Two equal rooms joined by three doors

The hard box 0 < x < 14, 0 < y < 6 has a thin hard wall at x = 7, open for 0 < y < 1, 2 < y < 3 and 4 < y < 5. Bound the lowest levels of the continuum −∇².

Bounds, including those on the lowest level's shift, are rounded outwards (lower ones down, upper ones up). Gaps and the shift come from the printed numbers.

Without the wall, the first levels are 29π²/882 = 0.3245 and 85π²/1764 = 0.475576. With the doors shut, the first is 85π²/1764 = 0.475576. At energy E, the mode sin qy with q = mπ/6 has κ = √(q² − E), and with unit value at the wall and zero at both ends, its slope drops there by D = 2κ coth 7κ.

Weinstein's method lowers the levels by relaxing ψ = 0 on the wall to the single condition ∫gψ dy = 0. Take g = 5 on (1, 1.25), 4 on (1.25, 1.75), 11 on (1.75, 2), 12 on (3, 3.25), 6 on (3.25, 3.75), 10 on (3.75, 4), 7 on (5, 5.25) and 1 on (5.25, 6), so that G = ∫g sin qy dy = [5 cos(q) − cos(5q/4) + 7 cos(7q/4) − 11 cos(2q) + 12 cos(3q) − 6 cos(13q/4) + 4 cos(15q/4) − 10 cos(4q) + 7 cos(5q) − 6 cos(21q/4) − cos(6q)]/q. At E = 0.461:

m | κ | D | G | G²/D ≤
1 | 0.432255i | −7.432 | 13.429 | −24.26
2 | 0.7973 | 1.595 | 0.147 | 0.02
3 | 1.4165 | 2.833 | −0.248 | 0.03
4 | 1.9813 | 3.963 | 2.439 | 1.51
5 | 2.5284 | 5.057 | −0.011 | 0.01
6 | 3.0673 | 6.135 | −9.240 | 13.92
7 | 3.602 | 7.204 | 0.145 | 0.01
8 | 4.1334 | 8.267 | 4.178 | 2.12
9 | 4.663 | 9.326 | −0.015 | 0.01
10 | 5.192 | 10.38 | 0.840 | 0.07

The later terms add at most 5.36, for a total of at most −1.2. A negative total means that the constraint removes the one level below E, so λ₁ ≥ 0.461. From above, let ψ solve −∇²ψ = Eψ in each room. Across the doors it is piecewise linear, with 0 at the ends and 1 at 0.5, 6 at 2.5 and 4 at 4.5. Its transform is F = [4 sin(q/2) − 2 sin(q) − 12 sin(2q) + 24 sin(5q/2) − 12 sin(3q) − 8 sin(4q) + 16 sin(9q/2) − 8 sin(5q)]/q². At E = 0.467:

m | κ | D | F | F²D ≤
1 | 0.43914i | −12.97 | 4.416 | −252.9
2 | 0.7935 | 1.587 | −0.244 | 0.1
3 | 1.4144 | 2.829 | −0.336 | 0.4
4 | 1.980 | 3.960 | −1.974 | 15.5
5 | 2.527 | 5.054 | −0.134 | 0.1
6 | 3.0664 | 6.133 | 4.458 | 121.9
7 | 3.601 | 7.202 | −0.116 | 0.1
8 | 4.1327 | 8.265 | −1.481 | 18.2
9 | 4.6626 | 9.325 | −0.217 | 0.5
10 | 5.191 | 10.38 | −0.136 | 0.2

The later terms add at most 95.4, for a total of at most −0.5. This has the sign of ∫|∇ψ|² − Eψ², so λ₁ ≤ 0.467. With several functions of each kind the sums become matrices, whose negative eigenvalues count the levels. The first row below starts afresh, with a constant g on each piece of wall and a single hat function in each door, and later rows subdivide these, most finely near the wall's tips. Levels that the first row already fixes to within 0.05% are left out.

functions g, ψ | λ₁ | λ₃ | λ₅ | λ₁'s gap/shift | time
3, 3 | 0.4591 to 0.4670 | 1.012 to 1.045 | 1.275 to 1.290 | 64% | 0.1 s
11, 8 | 0.4617 to 0.4650 | 1.023 to 1.037 | 1.283 to 1.287 | 27% | 0.2 s
22, 19 | 0.46283 to 0.46364 | 1.028 to 1.032 | 1.284 to 1.286 | 6.6% | 0.3 s
49, 46 | 0.463188 to 0.463250 | 1.029 to 1.030 | 1.284 to 1.285 | 0.50% | 0.8 s

The shift of λ₁ from the shut room is 0.01232 to 0.01239, and the table divides by the first. This shift is also the splitting from the lowest odd state, since that ignores the doors.